Moment hierarchy for the transverse-field Ising ferromagnet on the triakis triangular lattice, J = (−1, −1), h = 4

Spins 1/2 with Pauli matrices X, Y, Z sit on the infinite triakis triangular lattice (the dual of the tiling 3.12²). Its 2D cell has three sites (A, B1, B2), and A(1,0) is A shifted by (1,0) cells. Each cell's nine bonds form two symmetry classes:
class 1, J₁ = −1: A–A(1,0), A–A(0,1), A–A(1,−1) (making a connected net)
class 2, J₂ = −1: A–B1, A–B1(1,0), A–B1(0,1), A–B2, A–B2(−1,0), A–B2(0,−1) (making a connected net)
H = Σ J ZᵢZⱼ − h Σ Xᵢ counts each bond once, with h = 4. Bound the ground-state energy per site, e.

Bounds and proved ranges are rounded outwards (lower ends down, upper ends up). Gaps and percentages come from the printed numbers.

Let z₁, z₂ be the means of ⟨ZZ⟩ over each class and x(A), x(B) those of ⟨X⟩ over each letter's sites. Then e = −z₁ − 2z₂ − (4/3)x(A) − (8/3)x(B). Squares give a first bound. Products are symmetrized, so that anticommuting strings cancel, and a string outside H is bounded by ±1.
Call A site 0 and A(1,0), A(−1,0), A(0,1), A(0,−1), A(1,−1), A(−1,1), B1, B2, B1(1,0), B1(0,1), B2(−1,0), B2(0,−1) sites 1 to 12, with T₁ = Z₀Z₁+Z₀Z₂+Z₀Z₃+Z₀Z₄+Z₀Z₅+Z₀Z₆, T₂ = Z₀Z₇+Z₀Z₈+Z₀Z₉+Z₀Z₁₀+Z₀Z₁₁+Z₀Z₁₂ and T₃ = X₀. For V = −1.54 + 0.2 T₁ + T₃,
  0 ≤ V² = 2.3716 − 0.616 T₁ − 3.08 T₃ + 0.04 T₁² + 0.4 T₁T₃ + T₃².
On average T₁ = 6z₁, T₃ = x(A), T₁² ≤ 24 + 12z₁, T₁T₃ = 0 and T₃² = 1, so −3.216 z₁ − 3.08 x(A) ≥ −4.3316.
Call B1 site 0 and A, A(−1,0), A(0,−1) sites 1 to 3, with T₁ = Z₀Z₁+Z₀Z₂+Z₀Z₃ and T₂ = X₀. For V = −1.21 + 0.25 T₁ + T₂,
  0 ≤ V² = 1.4641 − 0.605 T₁ − 2.42 T₂ + 0.0625 T₁² + 0.5 T₁T₂ + T₂².
On average T₁ = 3z₂, T₂ = x(B), T₁² = 3 + 6z₁, T₁T₂ = 0 and T₂² = 1, so 0.375 z₁ − 1.815 z₂ − 2.42 x(B) ≥ −2.6516.
Multiplying by 0.4329 and 1.102 and adding gives e ≥ −4.79722 + R, with the remainder R = −0.02105 z₁ + 0.00013 z₂ − 0.000002 x(A) + 0.00018 x(B) (rounded away from zero). Since z₁ ≤ 1, z₂ ≥ −1, x(A) ≤ 1 and x(B) ≥ −1, R ≥ −0.02137. So e ≥ −4.8186.

Any state bounds e from above. These repeat a unit along the given cell vectors, perhaps with commuting or disjoint gates on top, so that interval arithmetic can evaluate them on the infinite lattice.
optimized unit | repeated by | e ≤
three unentangled spins | (1,0) (0,1) | −4.6094
three spins with 9 commuting gates exp(−iθSᶻSᶻ), one a bond, in local axes | (1,0) (0,1) | −4.6196
one 15-site cluster | (2,−3) (1,1) | −4.6164
one 15-site cluster joined by three 4-site gates | (2,−3) (1,1) | −4.6192

The matrix ⟨P†Q⟩ over any list of operators is positive semidefinite in every state. A ground state averaged over symmetries keeps its energy, so entries can be equated under translations and 12 point operations, and many vanish or coincide by spin symmetries and time reversal. Optimizing over the remaining entries, or moments, is a semidefinite program, whose dual certificate is verified in interval arithmetic. Lists are centred on A and B1, with 1 included, and reach is the sum of an operator's sites' distances from the centre, in bonds. For example, with A, A(1,0), B1, A(−1,0) as sites 0 to 3, the matrix's real part includes
P \ Q | Z₀ | Z₁ | Z₂ | Z₃ | iY₀
Z₀ | 1 | z₁ | z₂ | z₁ | x(A)
Z₁ | z₁ | 1 | ⟨Z₁Z₂⟩ | ⟨Z₁Z₃⟩ | 0
Z₂ | z₂ | ⟨Z₁Z₂⟩ | 1 | z₂ | 0
Z₃ | z₁ | ⟨Z₁Z₃⟩ | z₂ | 1 | 0
iY₀ | x(A) | 0 | 0 | 0 | 1

rung | operators added (how many at each centre) | moments | e ≥ | relative gap to −4.6196 | uncertified z₁, z₂, x(A), x(B) | seconds
1 | X, Y, Z to reach 1 (39+12); H's own bond strings to reach 1 (12+3) | 41 | −4.6793 | 1.3% | 0.78, 0.51, 0.49, 0.83 | <0.1
2 | X, Y, Z to reach 2 (129+75); H's own bond strings to reach 4 (114+63) | 348 | −4.6575 | 0.82% | 0.79, 0.51, 0.47, 0.83 | 0.4
3 | other Pauli strings on bonds to reach 2 (240+48) | 1224 | −4.6268 | 0.16% | 0.80, 0.51, 0.45, 0.83 | 2
4 | X, Y, Z to reach 3 (273+192); other Pauli strings on bonds to reach 3 (576+264) | 2888 | −4.6234 | 0.082% | 0.81, 0.51, 0.44, 0.83 | 21

Starting from rung 3's −4.6268, each group of operators is either dropped or extended by one shell, and the extensions' gains were used to choose rung 4:
operators | e ≥ if dropped | next reach (how many) | moments | e ≥ if extended
X, Y, Z | −4.6321 | 3 (273+192) | 1660 | −4.6255
H's own bond strings | −4.6276 | 5 (186+120) | 1503 | −4.6267
other Pauli strings on bonds | −4.6575 | 3 (576+264) | 2404 | −4.6238
Dropping other Pauli strings on bonds costs most, 0.0307 or 426% of that rung's gap. Of the extensions that were run, that of other Pauli strings on bonds gains most, 0.003 or 42% of that rung's gap.

Rung 4 raises the −4.8186 worked out above to −4.6234, with a separate certificate that isn't printed. So −4.6234 ≤ e ≤ −4.6196, which is 0.0102 to 0.0140 below the unentangled state's −4.6094. Quantum Monte Carlo on 972 sites at temperature 1/10 gives an uncertified −4.6206 ± 0.0016. Minimizing and maximizing a mean under rung 3 and e ≤ −4.6196 bounds it too.
symmetry-averaged mean | rung 4, uncertified | best trial state | proved range
z₁ | 0.805 | 0.813 | 0.733 to 0.858
z₂ | 0.508 | 0.510 | 0.447 to 0.563
x(A) | 0.439 | 0.430 | not run
x(B) | 0.831 | 0.830 | 0.792 to 0.869
ZZ on A–B1(1,1) (2 steps) | 0.495 | not run | 0.429 to 0.555
ZZ on A–B1(−1,0) (2 steps) | 0.495 | not run | 0.429 to 0.554
ZZ on A–B1(2,1) (3 steps) | 0.494 | not run | 0.426 to 0.555
ZZ on A–B1(−1,−1) (3 steps) | 0.494 | not run | not run
ZZ on A–B1(2,2) (4 steps) | 0.494 | not run | not run

At other values of h, rung 3 and a state with commuting gates, its repeating unit and angles chosen afresh for each row, give these bounds, beside the rung's uncertified means:
h | e ≥ | e ≤ | relative gap | z₁ | z₂ | x(A) | x(B) | ZZ on A–B1(1,1)
1 | −3.1226 | −3.1224 | 0.0064% | 0.99 | 0.94 | 0.09 | 0.32 | 0.94
2 | −3.4654 | −3.4650 | 0.012% | 0.97 | 0.81 | 0.19 | 0.56 | 0.81
3 | −3.9800 | −3.9779 | 0.053% | 0.91 | 0.66 | 0.31 | 0.73 | 0.65
5 | −5.3812 | −5.3649 | 0.30% | 0.64 | 0.36 | 0.60 | 0.90 | 0.34
6 | −6.2290 | −6.2010 | 0.45% | 0.42 | 0.23 | 0.77 | 0.95 | 0.19
8 | −8.1219 | −8.1094 | 0.15% | 0.13 | 0.09 | 0.95 | 0.99 | 0.03